Is there a gap in a qutrit chain with the moves 02 ↔ 20, 11 ↔ 12 and 21 ↔ 22?

Each site of an infinite chain has the states |0⟩, |1⟩, |2⟩, and H = Σhᵢ, where hᵢ acts on 2 consecutive sites as P₁ + P₂ + P₃ + (1/2)P₄, with orthogonal projectors on
P₁: 2|02⟩ − |20⟩
P₂: |11⟩ − 2|12⟩
P₃: 3|21⟩ − |22⟩
P₄: |10⟩
Bound Δ, the infimum of the positive spectrum over all finite defects and domain walls between zero-energy states.

All bounds are rounded outwards (lower ones down, upper ones up). The percentage width comes from the printed bounds, as does the percentage after “at least”, which is rounded down.

The moves conserve the count N(1) + N(2). Up to period 3, the repeating pattern on which no term acts is 0.

Upper bounds. H maps a finite defect in such patterns only to other shapes and positions of it, and any positive level among these is at least Δ (z is the Bloch phase per step, tried at ±1). A search of hundreds of defects for low levels gave these examples:
- …000 1 000… cannot move. On it H = 1/2.
- …000 2 000… only hops, in steps of 1. On it 5H = 5 − 2z − 2z⁻¹. At z = 1 this is 1/5.

On 3 sites, h₁+h₂ splits the strings on which it acts into connected classes:
002 020 200: [[4,−2,0], [−2,5,−2], [0,−2,1]]/5, eigenvalues 0, 3/5, 7/5
010 (and 2 more with this spectrum): 1/2
011 012: [[1,−2], [−2,4]]/5, eigenvalues 0, 1
021 022 201 202 210 220: [[17,−3,−4,0,0,0], [−3,9,0,−4,0,0], [−4,0,2,0,0,0], [0,−4,0,10,0,−4], [0,0,0,0,14,−3], [0,0,0,−4,−3,3]]/10, eigenvalues 0.0250, 0.0960, 0.623, 1.33, …
102 110 120: [[13,0,−4], [0,7,−4], [−4,−4,10]]/10, characteristic polynomial (x − 1)(100x² − 200x + 59), eigenvalues (10 − √41)/10, 1, (10 + √41)/10
111 112 121 122: [[4,−4,−4,0], [−4,10,0,−4], [−4,0,17,−3], [0,−4,−3,9]]/10, characteristic polynomial 25x⁴ − 100x³ + 125x² − 50x + 2, eigenvalues 0.0449, 0.704, 1.30, 1.96
211 212 221 222: [[11,−4,−3,0], [−4,17,0,−3], [−3,0,10,−3], [0,−3,−3,2]]/10, characteristic polynomial 200x⁴ − 800x³ + 1000x² − 400x + 9, eigenvalues 0.0239, 0.783, 1.22, 1.98

Lower bounds. Let εₘ be the least nonzero level of m consecutive terms with open ends. Terms more than 1 apart commute, so their products are ≥ 0, and ‖h‖ ≤ 1. Squaring the block and adding its translates, as Knabe did, then gives Δ ≥ (mεₘ − 1)/(m − 1), which no length below makes positive. More flexibly, a semidefinite program makes Σᵢⱼhᵢhⱼ/(m − |i − j|) − γΣhᵢ/m + Y⊗1 − 1⊗Y ≥ 0 on the block, where Y acts on the excited states of m − 1 terms, within each class of strings that they connect. Over all translates Y cancels and only distant products are missing, so H² ≥ γH and Δ ≥ γ.
m | largest matrix | εₘ ≥ | in the class of | unknowns in Y | γ | seconds
2 | 6 | 0.0239 | 211 | 4 | fails (≈ −0.93) | 0.02
3 | 16 | 0.0178 | 0021 | 54 | 0.0538 | 0.07
4 | 40 | 0.00416 | 00021 | 383 | 0.199999 | 0.2
5 | 120 | 0.00101 | 000021 | – | not run | 0.05
6 | 336 | 0.000250 | 0000021 | – | not run | 0.4

What mattered at m = 4. Each version of that inequality is limited by a worst block state (uncertified), whose products at distance 0, 1, … add up to about the best γ, in units of its energy. With Y = 0 it has 2, 10, 49, 39% of its energy on successive terms, whereas Y forces equal shares.
version | % of its energy in the leading parts of h | products by distance | γ
Y = 0 | P₁: 61, P₃: 39 | 1.000, −1.330, 0.004, 0.0002 | none
no products beyond distance 1 | P₂: 62, P₃: 32, P₁: 4, P₄: 2 | 0.9921, −0.8953 | 0.0968
full | P₁: 100 | 1.000, −0.800, ≈0, ≈0 | 0.199999

So 0.199999 ≤ Δ ≤ 1/5, a width of under 0.001% of the upper bound. The level ε₆ ≤ 0.000251, with <1, 1, 3, 11, 47, 38% of its energy on successive terms, lies at least 99% below Δ: the ends put it inside the bulk gap.